Two qubits with ZZ coupling, and two modes with transverse and rotating-wave coupling

With Pauli matrices X, Y, Z and untruncated oscillators a and b, in units of a's quantum,
H = 0.25(Z₁ + Z₂) − 0.25Z₁Z₂ + a†a + 0.5b†b + 0.5(X₁ + X₂)(a + a†) + [(0.5(X₁ − X₂) − 0.5i(Y₁ − Y₂))b† + h.c.].
Bound the ground energy E from below, by sums of squares and by constraints on the ground state's moments.

Bounds are rounded outwards (lower ones down, upper ones up). Gaps and percentages come from the printed numbers, unless stated otherwise.

H is real and commutes with Z₁Z₂(−1)^(a†a + b†b) and the relabelling (2 → 1, 1 → 2, b → −b). A Ritz state with up to 16 quanta gives E ≤ −2.32645, which is S ≈ 1.58 below the uncoupled level at −0.750. Dropping the squares A†A with A = 0.5(X₁ + X₂) + a and 0.5A†A with A = X₁ − X₂ − i(Y₁ − Y₂) + b leaves −2.5 − 0.75(Z₁ + Z₂) + 0.5X₁X₂ + Y₁Y₂ − 0.25Z₁Z₂, so E ≥ −4.3312, a gap of 1.3 S.

Any other squares A†A may be dropped too, if what remains acts on the qubits alone. Letting A combine a, a†, b, b† and qubit operators of the same symmetry gives −3.1590, closing 58% of that gap. Further terms in A, the best pair first, with the runners-up in brackets:
X₁X₂a and X₁X₂a†: −3.0886, 62% closed (in their place, the pair with Z₁Z₂a would reach about −3.1113 and that with Y₁Y₂a −3.1243).
Y₁Y₂a and Y₁Y₂a†: −3.0803, 62% closed (in their place, the pair with Z₁Z₂a would reach about −3.0803 and that with Y₁Y₂b −3.0869).
(Z₁a − Z₂a) and (Z₁a† − Z₂a†): −3.0238, 65% closed (in their place, the pair with (i(X₁Y₂a − Y₁X₂a)) would reach about −3.0552 and that with Z₁Z₂a −3.0698).

Pruned and rounded, such a certificate is H = R + Σ Qᵢⱼvᵢ†vⱼ, with Q positive semidefinite and given by its lower triangle:
v = (X₁ + X₂, i(Y₁Z₂ + Z₁Y₂), a, a†, X₁X₂a, X₁X₂a†),
Q = [0.278; 0.176, 0.129; 0.172, 0.07, 0.452; 0.078, 0.07, 0, 0.048; 0.172, 0.07, −0.047, 0, 0.452; 0.078, 0.07, 0, 0.047, 0, 0.048].
v = (X₁ − X₂, i(Y₁ − Y₂), X₁Z₂ − Z₁X₂, i(Y₁Z₂ − Z₁Y₂), b, b†),
Q = [0.507; −0.138, 0.506; −0.003, −0.034, 0.004; −0.079, −0.007, 0.003, 0.015; 0.338, −0.341, 0.016, −0.038, 0.359; 0.162, 0.159, −0.016, −0.038, 0, 0.141].
Expanding reproduces H's terms with oscillators, here up to adjoints and relabelling:
X₁a: 0.172 + 0.078 + 0.172 + 0.078 = 0.5
X₁b: 0.338 + 0.162 = 0.5
iY₁b: 0.341 + 0.159 = 0.5
a†a: 0.452 + 0.048 + 0.452 + 0.048 = 1
b†b: 0.359 + 0.141 = 0.5
iY₁Z₂a: −0.07 + 0.07 − 0.07 + 0.07 = 0
X₁Z₂b: 0.016 − 0.016 = 0
iY₁Z₂b: 0.038 − 0.038 = 0
X₁X₂a†a: −2·0.047 + 2·0.047 = 0
What remains is R = −3.115 + 0.002Z₁Z₂, whose lowest eigenvalue gives E ≥ −3.117. This short version closes 61% of the first gap.

Allowing every A that is linear in the oscillators is the same as minimizing ⟨H⟩ over moments of degree 2 with all ⟨A†A⟩ ≥ 0, and gives −2.3468. An eigenstate also has ⟨[H, O]⟩ = 0, which that optimum violates. Of the most violated cases, these four gain most, with shares from unrounded bounds:
[H, X₁a] = −0.5 − 0.5X₁X₂ − X₁a + 0.5iY₁a − 0.5iY₁Z₂a + Z₁ab − Z₁b†a has the mean 0.052. Imposed alone, it closes 6.7% of what is left.
[H, X₁Z₂a] = −0.5Z₂ − 0.5iX₁Y₂ − 0.5iY₁a − X₁Z₂a + 0.5iY₁Z₂a − i(X₁Y₂a² + X₁Y₂a†a − X₁Y₂ab − X₁Y₂b†a) + X₁X₂ab − X₁X₂b†a + Z₁Z₂ab − Z₁Z₂b†a has the mean 0.021. Imposed alone, it closes 4.0% of what is left.
[H, iY₁a] = −0.5Z₁ − 0.5iY₁X₂ + 0.5X₁a − iY₁a − 0.5X₁Z₂a − Z₁a² − Z₁a†a − Z₁ab − Z₁b†a has the mean 0.011. Imposed alone, it closes under 1% of what is left.
[H, iY₁Z₂a] = 0.5(Y₁Y₂ − Z₁Z₂) − 0.5X₁a + 0.5X₁Z₂a − iY₁Z₂a + Y₁Y₂a² + Y₁Y₂a†a − Z₁Z₂a² − Z₁Z₂a†a − Y₁Y₂ab − Y₁Y₂b†a − Z₁Z₂ab − Z₁Z₂b†a + i(Y₁X₂ab − Y₁X₂b†a) has the mean 0.024. Imposed alone, it closes under 1% of what is left.
A ground state has ⟨O†[H, O]⟩ ≥ 0 as well, since O cannot lower its energy. The cases that limit the fourth moments are
O = a²: ⟨X₁a†²a + X₂a†²a + 2a†²a²⟩ ≤ 0.
O = ab: ⟨0.5(X₁a†b†a − X₂a†b†a + X₁a†b†b + X₂a†b†b) − 0.5i(Y₁a†b†a − Y₂a†b†a) + 1.5a†b†ab⟩ ≤ 0.
O = b²: ⟨X₁b†²b − X₂b†²b − i(Y₁b†²b − Y₂b†²b) + b†²b²⟩ ≤ 0.

In the table O runs over the products whose commutator fits the degree, and ⟨Oᵢ†[H, Oⱼ]⟩ is a positive matrix.
constraints | moments | lower bound | gap/S | time
degree 2: squares | 38 | −2.3468 | 0.013 | 10 ms
and [H, O] | 38 | −2.3433 | 0.011 | 10 ms
and O†[H, O] | 38 | −2.3433 | 0.011 | 20 ms
degree 4: squares alone | 157 | −2.3468 | 0.013 | 90 ms
and O†[H, O] for O = a², ab, b² | 157 | −2.3358 | 0.0059 | 70 ms
and [H, O] | 157 | −2.3311 | 0.0029 | 70 ms
and O†[H, O] | 157 | −2.3293 | 0.0018 | 0.3 s
Squares of degree 4 alone gain nothing, as their quartic terms cannot cancel. The solver's residuals are bounded with the ground state's ‖aᵏψ‖ ≤ 1 and ‖bᵏψ‖ ≤ 4ᵏ, which follow from taking those powers for O. Maximizing ⟨H⟩ under the last row's constraints gives E ≤ −2.19 with no trial state.

With ⟨H⟩ held below the Ritz bound, the sixth row encloses these moments of the equal mixture of ground states:
moment | first row's optimum (uncertified) | proved
⟨Z₁⟩ | −0.062 | [−0.08, −0.06]
⟨Z₁Z₂⟩ | 0.065 | [0.062, 0.070]
⟨X₁a⟩ | −0.122 | [−0.12, −0.08]
⟨X₁b⟩ | −0.509 | [−0.74, −0.34]
⟨iY₁b⟩ | −1.394 | [−1.56, −1.19]
⟨a²⟩ | 0.122 | [0.08, 0.12]
⟨a†a⟩ | 0.045 | [0.02, 0.05]
⟨b†b⟩ | 3.410 | [3.15, 3.78]